Closed-form bounds for a C₁₄H₁₂ non-Kekulé diradical with two hexagons in the Hubbard model

The molecule is C₁₄H₁₂, with the SMILES [CH2]c1ccc2ccc([CH2])c(C=C)c2c1. Its 14 carbons, numbered in that order, have one π orbital each, and the 15 bonds are 1–2–…–9, 10–11–12, 13–14, 2–14, 5–13, 8–10 and 10–13. The Hamiltonian is H = −t Σ hᵢⱼ + U Σ nᵢ↑nᵢ↓, where hᵢⱼ = Σσ (c†ᵢσ cⱼσ + h.c.) hops along a bond. Here t = 1 and U = 4, so energies are in units of t.

We bracket E₀, the lowest energy of this finite lattice model with 14 π electrons, from the bond graph and its spectrum. Working figures are rounded, while bounds come from interval arithmetic.

Bounds are rounded outwards (lower ones down, upper ones up), and working figures to the nearest. Gaps and percentages come from the printed bounds, and a percentage after “at least” is rounded down.

The graph is bipartite, with the eight atoms 1, 3, 5, 7, 9, 10, 12 and 14 on one sublattice and six on the other, so by Lieb's theorem the ground state has spin 1. Its adjacency matrix A has two zero eigenvalues, and the others are ±x, where y = x² solves y⁶ − 15y⁵ + 84y⁴ − 224y³ + 298y² − 185y + 41 = 0. So x = 2.4185, 1.9079, 1.5280, 1.2988, 1 and 0.6992. Dropping the repulsion gives E₀ ≥ −2Σx ≥ −17.705.

At half filling the repulsion equals 2Σ(nᵢ − 1)². Shared equally among each atom's bonds, it leaves 15 dimers, whose lowest states are singlets at w/2 − √(w²/4 + 4), with w the mean of 4/degree over the two ends.

degrees | bonds | w | energy ≥
1 and 2 | 1 | 3 | −1.0000
1 and 3 | 2 | 8/3 | −1.0704
2 and 2 | 2 | 2 | −1.2361
2 and 3 | 7 | 5/3 | −1.3334
3 and 3 | 3 | 4/3 | −1.4416

These add up to −19.2716, worse than dropping the repulsion. Give each atom all of its repulsion and half of each hop. Its d neighbours act as one orbital with hopping √d/2, so that star's lowest energy is 1 − √(1 + d). With three of degree 1, six of degree 2 and five of degree 3, E₀ ≥ −3×0.4143 − 6×0.7321 − 5×1.0000 = −10.6355.

Langer and Mattis's bound splits H − 14 by spin, into two copies of Tσ + Σsᵢ(nᵢσ − ½), where Tσ is one spin's hopping and sᵢ = 2nᵢ,−σ − 1 = ±1 is conserved. With s the diagonal matrix of those signs, each is at least −½tr√(A² + 1 − (As + sA)). Changing sign on one sublattice reverses only the last term, so by concavity it can be dropped:
E₀ ≥ 14 − tr√(A² + 1) ≈ 14 − 2(2.6171 + 2.1541 + 1.8261 + 1.6392 + 1.4142 + 1.2202) − 2×1 = −9.7418, and the certified bound is E₀ ≥ −9.742.

For upper bounds, let the two spins fill the negative levels of −A with opposite staggered potentials ±Δ. At Δ = 1.5, with ω = √(x² + Δ²), each eigenvalue ±x contributes −x²/ω to the hopping energy and Δ/ω to the total staggered moment.

x | eigenvalues | ω | x²/ω | Δ/ω
2.4185 | 2 | 2.846 | 2.055 | 0.527
1.9079 | 2 | 2.427 | 1.500 | 0.618
1.5280 | 2 | 2.141 | 1.091 | 0.701
1.2988 | 2 | 1.984 | 0.850 | 0.756
1.0000 | 2 | 1.803 | 0.555 | 0.832
0.6992 | 2 | 1.655 | 0.295 | 0.906
0.0000 | 2 | 1.500 | 0.000 | 1.000

The hopping energy is −12.692, and the moment per atom is m = 0.7629. Each atom's double occupancy is (1 − mᵢ²)/4, and uneven moments only lower the total, so this spin-density wave's repulsion is at most 14(1 − m²) ≈ 5.852, and E₀ ≤ −6.839. A self-consistent unrestricted determinant reaches −6.908, with |n↑ − n↓| = 0.89 (1), 0.88 (9), 0.87 (12), 0.78 (14), 0.77 (3, 4, 6, 7, 11), 0.69 (10), 0.68 (13) and 0.67 (2, 5, 8) on the atoms in brackets.

A product of singlets puts the six-electron ground state on the hexagon {2, 3, 4, 5, 13, 14} (at most −3.6687) and the two-electron one on 6–7, 8–10 and 11–12 (2 − √8 = −0.8284 each), and leaves one electron on each of atoms 1 and 9. The other six bonds average to zero, so E₀ ≤ −6.153.

With the unrestricted determinant, −9.742 ≤ E₀ ≤ −6.908, a gap of 41% of that state's binding energy from separate atoms. A matrix-product state of bond dimension 200 reaches −8.289, so at least 48% of that gap is on the upper side. Redoing the closed-form constructions at other U gives:

U | E₀ ≥ | ≤ spin-density wave | ≤ product of singlets | gap to the best of these
0.5 | −16.280 | −15.997 | −12.571 | 1.8%
1 | −15.000 | −14.313 | −11.285 | 4.8%
2 | −12.839 | −11.123 | −9.117 | 15%
8 | −6.318 | −3.656 | −3.464 | 73%
16 | −3.555 | −1.862 | −1.798 | 91%